Barta bounds for the 4fφ level of BeLi⁶⁺ at R = 1

An electron in ℝ³ has H = −½Δ − 4/r_A − 3/r_B in atomic units, with A and B fixed 1 apart. With ξ = r_A+r_B and η = r_B−r_A, 4fφ is ρ³e^(3iφ)f(ξ)g(η), in cylindrical ρ and φ, where f has no node and g has no node. We enclose its energy E without any integral.

Bounds are rounded outwards (lower ones down, upper ones up). Gaps come from the printed bounds.

The atomic ψ = ρ³e^(3iφ)exp(−r_A) has Hψ/ψ = −1/2 − 3/r_B, which has no floor. With both cusps, ρ³e^(3iφ)exp(−r_A − (3/4)r_B) has Hψ/ψ = −25/32 − (3/4)cos θ, where AB subtends θ at the electron, so −49/32 ≤ E ≤ −1/32.

For E = −2p², 2r_Ar_B(H−E) acts on fg as the sum of
X = −(ξ²−1)∂² − 8ξ∂ + p²(ξ²−1) − 7ξ and Y = −(1−η²)∂² + 8η∂ + p²(1−η²) − η.
X's lowest eigenvalue α and Y's lowest β grow with p and cancel at 4fφ, so α + β ≥ 0 at some p proves E ≥ −2p². By Barta's inequality they lie within the ranges of Xf/f and Yg/g for positive trial functions.

From below, take p = 0.86, t = (ξ−1)/(ξ+1) in [0,1), and f = (ξ+1)^(0.07) e^(−0.86ξ)h(t). Then Xf/f has the term (1.72×4.07 − 7)ξ ≥ 0.0004, and the rest is −0.4004 − 0.2149t − [t(1−t)²h″ + (4 − 5.3t − 2.14t²)h′]/h. Put h = exp(∫v dt) with v = 0.03. That makes the rest
−0.5204 − 0.0568t + 0.066t² − 0.0009t³,
whose turning and end values are −0.5204 at t = 0, −0.5327 at 0.43 and −0.5121 at 1. Adding the ξ term's 0.0004, α ≥ −0.533.
Put g = exp(∫v dη) with v = 0.13 + 0.08η. Then Yg/g = 0.7396 − η − 0.7396η² − (1−η²)(0.0969 + 0.0208η + 0.0064η²) + 8η(0.13 + 0.08η)
= 0.6427 + 0.0192η − 0.0091η² + 0.0208η³ + 0.0064η⁴,
which runs from 0.6000 at η = −1 to 0.6800 at 1. So β ≥ 0.600, α + β ≥ 0.067, and E ≥ −2(0.86)² ≥ −1.480. Here and below, coefficients are shown rounded, but each step and value uses the exact ones.

From above, take p = 0.856, and f = (ξ+1)^(0.088) e^(−0.856ξ)h(t). Then Xf/f has the term (1.712×4.088 − 7)ξ ≤ −0.001344, and the rest is −0.5027 − 0.2717t − [t(1−t)²h″ + (4 − 5.248t − 2.176t²)h′]/h. Put h = exp(∫v dt) with v = 0.037. That makes the rest
−0.6507 − 0.0789t + 0.0833t² − 0.0014t³,
whose turning and end values are −0.6507 at t = 0, −0.6695 at 0.48 and −0.6477 at 1. Adding the ξ term's −0.001344, α ≤ −0.649.
Put g = exp(∫v dη) with v = 0.127 + 0.078η. Then Yg/g = 0.7327 − η − 0.7327η² − (1−η²)(0.0941 + 0.0198η + 0.0061η²) + 8η(0.127 + 0.078η)
= 0.6386 − 0.0038η − 0.0207η² + 0.0198η³ + 0.0061η⁴,
whose turning and end values are 0.6080 at η = −1, 0.6388 at −0.08, 0.6339 at 0.63 and 0.6400 at 1. So β ≤ 0.640, α + β ≤ −0.009, and E ≤ −2(0.856)² ≤ −1.4654.

At p = 0.86, α's floor −0.533 becomes −0.62 without the coefficient 0.03. At p = 0.86, β's floor 0.600 becomes −0.36 without the coefficient 0.13 and −0.04 without the coefficient 0.08. Without (ξ+1)^(0.07), Xf/f would fall like −0.12ξ and give no bound.

Tuning p and the polynomials in the two exponents, of the listed degrees in t and η, gives these bounds on E. It starts from a fit to the finite-difference results below. The slack is how far the floors lie under α and β at the true p.
degrees | lower | upper | gap/(−E) | slack under α, β | time
0, 0 | −1.68 | −1.39 | 20% | 0.1, 2 | 2 ms
0, 1 | −1.532 | −1.440 | 6.3% | 0.1, 0.6 | 20 ms
1, 2 | −1.4691 | −1.4669 | 0.15% | 0.0008, 0.002 | 50 ms
1, 3 | −1.4689 | −1.4671 | 0.12% | 0.0008, 0.0001 | 50 ms
2, 4 | −1.468800 | −1.468785 | 0.0010% | 6×10⁻⁵, 8×10⁻⁶ | 60 ms
3, 6 | −1.46879331 | −1.46879306 | 1.7×10⁻⁵% | <10⁻⁶, <10⁻⁶ | 80 ms

Finite differences, uncertified, give E ≈ −1.46879 and α = −β ≈ −0.6380. At degree 2, the best Yg/g touches its floor at −1.00 (weight 0.10) and 0.14 (weight 0.90), the weights being the Lagrange multipliers of the search for the highest floor. As a distribution these have ⟨η⟩ = 0.03 and ⟨η²⟩ = 0.12, against the true 0.03 and 0.11.